Lehmann's and Ritz's bounds from two functions for a Hulthén potential with exponential terms

(a) A particle in three dimensions has H = −∇² + V with V = −6/(e^r − 1) − 16e^(−r) − 16e^(−2r) (ħ²/2m = 1). E₀ < E₁ < … are its levels among s states. Enclose E₀ and E₁ with 2 × 2 matrices.
(b) As in (a), with V = −10/(e^r − 1) − 16e^(−r) − 16e^(−2r).

Bounds, including those on roots, are rounded outwards (lower ones down, upper ones up). Percentage gaps come from the rounded numbers as printed.

(a) On u = rψ, with u(0) = 0, H acts as −u″ + Vu. Put z = 1 − e^(−r) ∈ (0, 1), so that z′ = 1 − z and V = −6/z − 26 + 48z − 16z².

Let E₂ mean the edge of the continuum if there is no third level. The Hulthén potential V₀ = −17/z has levels eₙ = −(17 + (n + 1)²)²/(2n + 2)² while (n + 1)² < 17, and a continuum from −17. Since
  z(V − V₀ − 61/4) = 11 − 165z/4 + 48z² − 16z³ = (z − 5/8)²(28 − 16z) + 1/16 ≥ 0
min–max gives E₂ ≥ −169/9 + 61/4 = −127/36 > −11/3.

Put K = H + 11/3, and take χ₁ = φ = z e^(−r) and χ₂ = zφ. Then Kχ₁ = (−3/z − 79/3 + 48z − 16z²)φ and Kχ₂ = (−2/z + 4 − 94z/3 + 48z² − 16z³)φ. Averaging over the normalized φ², ⟨zⁿ⁺¹⟩/⟨zⁿ⟩ = (n + 3)/(n + 5), so ⟨1/z²⟩ = 6, ⟨1/z⟩ = 2, ⟨z⟩ = 3/5, ⟨z²⟩ = 2/5, ⟨z³⟩ = 2/7, ⟨z⁴⟩ = 3/14, ⟨z⁵⟩ = 1/6 and ⟨z⁶⟩ = 2/15. Then
  A₁₁ = (χ₁, Kχ₁) = ⟨−3/z − 79/3 + 48z − 16z²⟩ = −6 − 79/3 + 144/5 − 32/5 = −149/15
  A₁₂ = (χ₁, Kχ₂) = ⟨−2/z + 4 − 94z/3 + 48z² − 16z³⟩ = −4 + 4 − 94/5 + 96/5 − 32/7 = −146/35
  A₂₂ = (χ₂, Kχ₂) = ⟨−2 + 4z − 94z²/3 + 48z³ − 16z⁴⟩ = −2 + 12/5 − 188/15 + 96/7 − 24/7 = −194/105
  B₁₁ = (Kχ₁, Kχ₁) = ⟨9/z² + 158/z + 3649/9 − 2432z + 9440z²/3 − 1536z³ + 256z⁴⟩ = 54 + 316 + 3649/9 − 7296/5 + 3776/3 − 3072/7 + 384/7 = 8591/45
  B₁₂ = (Kχ₁, Kχ₂) = ⟨6/z² + 122/(3z) − 322/3 + 8146z/9 − 2784z² + 9680z³/3 − 1536z⁴ + 256z⁵⟩ = 36 + 244/3 − 322/3 + 8146/15 − 5568/5 + 19360/21 − 2304/7 + 128/3 = 7864/105
  B₂₂ = (Kχ₂, Kχ₂) = ⟨4/z² − 16/z + 424/3 − 1328z/3 + 12868z²/9 − 3136z³ + 9920z⁴/3 − 1536z⁵ + 256z⁶⟩ = 24 − 32 + 424/3 − 1328/5 + 25736/45 − 896 + 4960/7 − 256 + 512/15 = 1912/63
and the overlaps are S = [[1, 3/5], [3/5, 2/5]]. A is negative definite, with determinant 10498/11025.

Write E = −11/3 − s. Ritz's det(A + sS) = 0 is 441s² − 8988s + 10498 = 0, with roots of at least 19.13 and 1.24. Lehmann's det(B + sA) = 0 is 47241s² − 1456599s + 9163628 = 0, with roots of at most 22.03 and 8.81. The latter is Ritz's method for 1/K on the vectors Kχ, and gives lower bounds on E₀ and E₁, since K has no third negative level.

So −25.70 ≤ E₀ ≤ −22.79 and −12.48 ≤ E₁ ≤ −4.90, gaps of 16% and 42% of the numerical spacing. The uncertified numerical values are −24.771 and −6.648.

(b) Put z = 1 − e^(−r) ∈ (0, 1), so that z′ = 1 − z and V = −10/z − 22 + 48z − 16z².

The Hulthén potential V₀ = −21/z has levels eₙ = −(21 + (n + 1)²)²/(2n + 2)² while (n + 1)² < 21, and a continuum from −21. Since
  z(V − V₀ − 77/4) = 11 − 165z/4 + 48z² − 16z³ = (z − 5/8)²(28 − 16z) + 1/16 ≥ 0
min–max gives E₂ ≥ −25 + 77/4 = −23/4.

Put K = H + 23/4, and take χ₁ = φ = z e^(−3r/2) and χ₂ = zφ. Then Kχ₁ = (−6/z − 45/2 + 48z − 16z²)φ and Kχ₂ = (−2/z + 2 − 57z/2 + 48z² − 16z³)φ. Averaging over the normalized φ², ⟨zⁿ⁺¹⟩/⟨zⁿ⟩ = (n + 3)/(n + 6), so ⟨1/z²⟩ = 10, ⟨1/z⟩ = 5/2, ⟨z⟩ = 1/2, ⟨z²⟩ = 2/7, ⟨z³⟩ = 5/28, ⟨z⁴⟩ = 5/42, ⟨z⁵⟩ = 1/12 and ⟨z⁶⟩ = 2/33. Then
  A₁₁ = (χ₁, Kχ₁) = ⟨−6/z − 45/2 + 48z − 16z²⟩ = −15 − 45/2 + 24 − 32/7 = −253/14
  A₁₂ = (χ₁, Kχ₂) = ⟨−2/z + 2 − 57z/2 + 48z² − 16z³⟩ = −5 + 2 − 57/4 + 96/7 − 20/7 = −179/28
  A₂₂ = (χ₂, Kχ₂) = ⟨−2 + 2z − 57z²/2 + 48z³ − 16z⁴⟩ = −2 + 1 − 57/7 + 60/7 − 40/21 = −52/21
  B₁₁ = (Kχ₁, Kχ₁) = ⟨36/z² + 270/z − 279/4 − 1968z + 3024z² − 1536z³ + 256z⁴⟩ = 360 + 675 − 279/4 − 984 + 864 − 1920/7 + 640/21 = 50521/84
  B₁₂ = (Kχ₁, Kχ₂) = ⟨12/z² + 33/z + 30 + 1925z/4 − 2384z² + 3120z³ − 1536z⁴ + 256z⁵⟩ = 120 + 165/2 + 30 + 1925/8 − 4768/7 + 3900/7 − 1280/7 + 64/3 = 31517/168
  B₂₂ = (Kχ₂, Kχ₂) = ⟨4/z² − 8/z + 118 − 306z + 4273z²/4 − 2800z³ + 3216z⁴ − 1536z⁵ + 256z⁶⟩ = 40 − 20 + 118 − 153 + 4273/14 − 500 + 2680/7 − 128 + 512/33 = 27991/462
and the overlaps are S = [[1, 1/2], [1/2, 2/7]]. A is negative definite, with determinant 9125/2352.

Write E = −23/4 − s. Ritz's det(A + sS) = 0 is 84s² − 2932s + 9125 = 0, with roots of at least 31.45 and 3.45. Lehmann's det(B + sA) = 0 is 1204500s² − 57607220s + 386532309 = 0, with roots of at most 39.76 and 8.08.

So −45.51 ≤ E₀ ≤ −37.20 and −13.83 ≤ E₁ ≤ −9.20, gaps of 27% and 15% of the numerical spacing. The uncertified numerical values are −42.090 and −11.694.